Where Temple's bound loses for ¹Σ⁺, ³Σ⁺ and ³Π in Be₂Li⁹⁺ (line, R = 1.25 bohr)

Two electrons move in the continuum around fixed nuclei: Be(1), Be(2) and Li lie on a line in that order, with spacing R, where R = 1.25. In atomic units Ĥ = h₁ + h₂ + 1/r₁₂, with h = −∇²/2 − 4/r_Be(1) − 4/r_Be(2) − 3/r_Li. Energies omit the nuclear repulsion, 12/1.25 + 16/1.25 + 12/2.5 = 27.2. The point group is C∞v, of whose rotations about the z axis only multiples of 45° are used to sort the states. In each of the sectors ¹Σ⁺ (totally symmetric), ³Σ⁺ and ³Π (transforming like x), the levels are E₀ ≤ E₁ ≤ …, with each multiplet counted once. How is a trial function's residual spread over kinetic energy, and what does weighting it gain?

Bounds are rounded outwards (lower ones and ρ down, upper ones up), and gaps and percentages come from the printed numbers. Gaps, w and w·m are rounded up, and shares of ‖r‖² down.

Certified lower bounds on the levels of h include −13.720 (1σ), −12.358 (2σ), −9.365 (3σ), −6.862 (1π) and −5.501 (2π). Their sums bound the levels of Ĥ, as the repulsion is positive. Bazley's projection, 1/r₁₂ ≥ (Q r₁₂ Q)⁻¹ with Q spanned by the pairs of 36 orbitals, restores part of it:

sector | some low configurations without repulsion | Bazley's E₀ ≥ | Bazley's E₁ ≥
¹Σ⁺ | (1σ)² −27.440, 1σ 2σ −26.078, (2σ)² −24.716 | −25.730 | −24.732
³Σ⁺ | 1σ 2σ −26.078, 1σ 3σ −23.085, 2σ 3σ −21.723 | −25.266 | −22.296
³Π | 1σ 1π −20.582, 1σ 2π −19.221, 2σ 1π −19.220 | −19.614 | −18.519

For a normalized ψ of K symmetrized correlated Gaussians, λ = ⟨Ĥ⟩ is an upper bound and r = (Ĥ − λ)ψ is the residual. If λ < ρ ≤ E₁, then (Ĥ − E₀)(Ĥ − ρ) ≥ 0, which gives Temple's E₀ ≥ λ − ‖r‖²/(ρ − λ). Even with half its kinetic energy, h is certified to stay above −26. So with T the electrons' kinetic energy and any s > 0, Ĥ + c ≥ (T + s)/2 for c = 52 + s/2. Dividing the product by Ĥ + c discounts the residual's short wavelengths, and gives the weighted bound E₀ ≥ λ − μ(ρ + c)/(ρ − λ) for a certified μ ≥ 2⟨r|(T + s)⁻¹|r⟩. Both norms are rounded up far enough to cover the rounding of λ.

Both norms come from m(t) = ⟨r|exp(−tT)|r⟩, in which kinetic energies above about 1/t are damped: ‖r‖² = m(0), and μ must be at least 2∫exp(−st)m(t)dt over t > 0. That integrand is convex, so trapezoids overestimate it, and any μ ≥ Σ w·m will do. The weight w is exp(−st) times the lengths of the intervals beside t, with 2/s for the unbounded one. Each sector's first table has m for several bases, and that sum for the largest, all rounded up. Its second compares some smaller bases' gaps with their error, estimated by the height δ of their λ above the best one.

¹Σ⁺ has ρ = −24.732, s = 10 and c = 57:

t | m, K = 16 | m, K = 64 | m, K = 256 | w | w·m
0 | 59.7 | 14.4 | 2.16 | 1.00×10⁻⁶ | 2.16×10⁻⁶
1×10⁻⁶ | not computed | not computed | 0.182 | 5.00×10⁻⁶ | 9.10×10⁻⁷
5×10⁻⁶ | not computed | not computed | 0.0561 | 1.90×10⁻⁵ | 1.07×10⁻⁶
2×10⁻⁵ | not computed | 2.24 | 0.0196 | 9.50×10⁻⁵ | 1.87×10⁻⁶
0.0001 | 23.8 | 0.689 | 0.00593 | 0.000480 | 2.85×10⁻⁶
0.0005 | 7.69 | 0.215 | 0.00166 | 0.00190 | 3.16×10⁻⁶
0.002 | 2.35 | 0.0643 | 0.000524 | 0.00932 | 4.89×10⁻⁶
0.01 | 0.554 | 0.0147 | 0.000111 | 0.0435 | 4.83×10⁻⁶
0.05 | 0.105 | 0.00235 | 1.11×10⁻⁵ | 0.116 | 1.29×10⁻⁶
0.2 | 0.0140 | 0.000245 | 1.18×10⁻⁶ | 0.0474 | 5.60×10⁻⁸

The sum is at most 2.31×10⁻⁵. With μ = 2.31×10⁻⁵ and λ = −25.603812 the gap is 2.31×10⁻⁵·32.268/0.871812 ≤ 0.000855, against Temple's 2.16/0.871812 ≤ 2.48. So E₀ ∈ [−25.604667, −25.603812].

K | λ | δ | ‖r‖² | μ | Temple gap/δ | weighted gap/δ
4 | −24.854 | 0.750 | 86.8 | 0.528 | 949 | 186
8 | −25.427 | 0.177 | 94.5 | 0.326 | 768 | 86
16 | −25.557 | 0.0468 | 59.7 | 0.0909 | 1546 | 76

³Σ⁺ has ρ = −22.296, s = 10 and c = 57:

t | m, K = 16 | m, K = 64 | m, K = 256 | w | w·m
0 | 45.0 | 8.77 | 1.33 | 2.00×10⁻⁷ | 2.66×10⁻⁷
2×10⁻⁷ | not computed | not computed | 0.128 | 1.00×10⁻⁶ | 1.28×10⁻⁷
1×10⁻⁶ | not computed | not computed | 0.0381 | 4.80×10⁻⁶ | 1.83×10⁻⁷
5×10⁻⁶ | not computed | 1.63 | 0.0129 | 1.90×10⁻⁵ | 2.46×10⁻⁷
2×10⁻⁵ | not computed | 0.657 | 0.00484 | 9.50×10⁻⁵ | 4.60×10⁻⁷
0.0001 | 10.4 | 0.224 | 0.00161 | 0.000480 | 7.73×10⁻⁷
0.0005 | 2.78 | 0.0602 | 0.000530 | 0.00190 | 1.01×10⁻⁶
0.002 | 0.893 | 0.0177 | 0.000177 | 0.00932 | 1.65×10⁻⁶
0.01 | 0.195 | 0.00468 | 3.51×10⁻⁵ | 0.0435 | 1.53×10⁻⁶
0.05 | 0.0290 | 0.000728 | 4.00×10⁻⁶ | 0.116 | 4.64×10⁻⁷
0.2 | 0.00252 | 6.81×10⁻⁵ | 3.97×10⁻⁷ | 0.0474 | 1.89×10⁻⁸

The sum is at most 6.73×10⁻⁶. With μ = 6.73×10⁻⁶ and λ = −25.2122189 the gap is 6.73×10⁻⁶·34.704/2.9162189 ≤ 0.0000801, against Temple's 1.33/2.9162189 ≤ 0.457. So E₀ ∈ [−25.2122990, −25.2122189].

K | λ | δ | ‖r‖² | μ | Temple gap/δ | weighted gap/δ
4 | −24.854 | 0.358 | 128 | 0.671 | 140 | 25
8 | −25.139 | 0.0732 | 70.6 | 0.121 | 339 | 20
16 | −25.195 | 0.0172 | 45.0 | 0.0352 | 902 | 24
32 | −25.2095 | 0.00272 | 20.6 | 0.00602 | 2599 | 26
64 | −25.21189 | 0.000329 | 8.77 | 0.000814 | 9142 | 29

³Π has ρ = −18.519, s = 10 and c = 57 (its Gaussians also reach ³Φ, which Bazley's bound puts above −16.660):

t | m, K = 16 | m, K = 64 | m, K = 256 | w | w·m
0 | 28.2 | 9.03 | 1.86 | 5.00×10⁻⁶ | 9.30×10⁻⁶
5×10⁻⁶ | not computed | not computed | 0.0911 | 2.00×10⁻⁵ | 1.83×10⁻⁶
2×10⁻⁵ | not computed | 1.82 | 0.0383 | 9.50×10⁻⁵ | 3.64×10⁻⁶
0.0001 | 10.4 | 0.484 | 0.0155 | 0.000480 | 7.44×10⁻⁶
0.0005 | 3.64 | 0.175 | 0.00656 | 0.00190 | 1.25×10⁻⁵
0.002 | 1.36 | 0.0686 | 0.00305 | 0.00932 | 2.85×10⁻⁵
0.01 | 0.405 | 0.0184 | 0.00102 | 0.0435 | 4.44×10⁻⁵
0.05 | 0.0872 | 0.00296 | 0.000192 | 0.116 | 2.23×10⁻⁵
0.2 | 0.0102 | 0.000359 | 2.09×10⁻⁵ | 0.0474 | 9.91×10⁻⁷

The sum is at most 0.000131. With μ = 0.000131 and λ = −19.55847 the gap is 0.000131·38.481/1.03947 ≤ 0.00485, against Temple's 1.86/1.03947 ≤ 1.79. So E₀ ∈ [−19.56332, −19.55847].

K | λ | δ | ‖r‖² | μ | Temple gap/δ | weighted gap/δ
2 | −19.010 | 0.548 | 71.2 | 0.597 | 265 | 85
4 | −19.257 | 0.301 | 48.8 | 0.262 | 220 | 45
8 | −19.441 | 0.117 | 35.8 | 0.146 | 332 | 52
16 | −19.525 | 0.0335 | 28.2 | 0.0556 | 837 | 63

At most 2.72 m(t) of ‖r‖² can lie at kinetic energies T < 1/t, so the rest lies higher. That share is shown for the largest basis, using a lower bound on its ‖r‖². The table also gives the factors by which the error and the two norms fall as K grows, and the enclosure's width relative to the ionization energy (the ion's ground energy, from a separate trial function, less this level's upper bound: −13.685 + 25.603 = 11.918 for ¹Σ⁺, −13.685 + 25.212 = 11.527 for ³Σ⁺, −13.685 + 19.558 = 5.873 for ³Π).

sector | share of ‖r‖² | K | δ falls by | μ by | ‖r‖² by | width | seconds for the largest basis
¹Σ⁺ | 1 − 2.72·0.182/2.15 ≥ 76% at T > 1000000 | 4 → 16 | 16 | 5.8 | 1.5 | 0.0072% | 50
³Σ⁺ | 1 − 2.72·0.128/1.32 ≥ 73% at T > 5000000 | 16 → 64 | 52 | 43 | 5.1 | 0.00069% | 50
³Π | 1 − 2.72·0.0911/1.85 ≥ 86% at T > 200000 | 4 → 16 | 9.0 | 4.7 | 1.7 | 0.083% | 75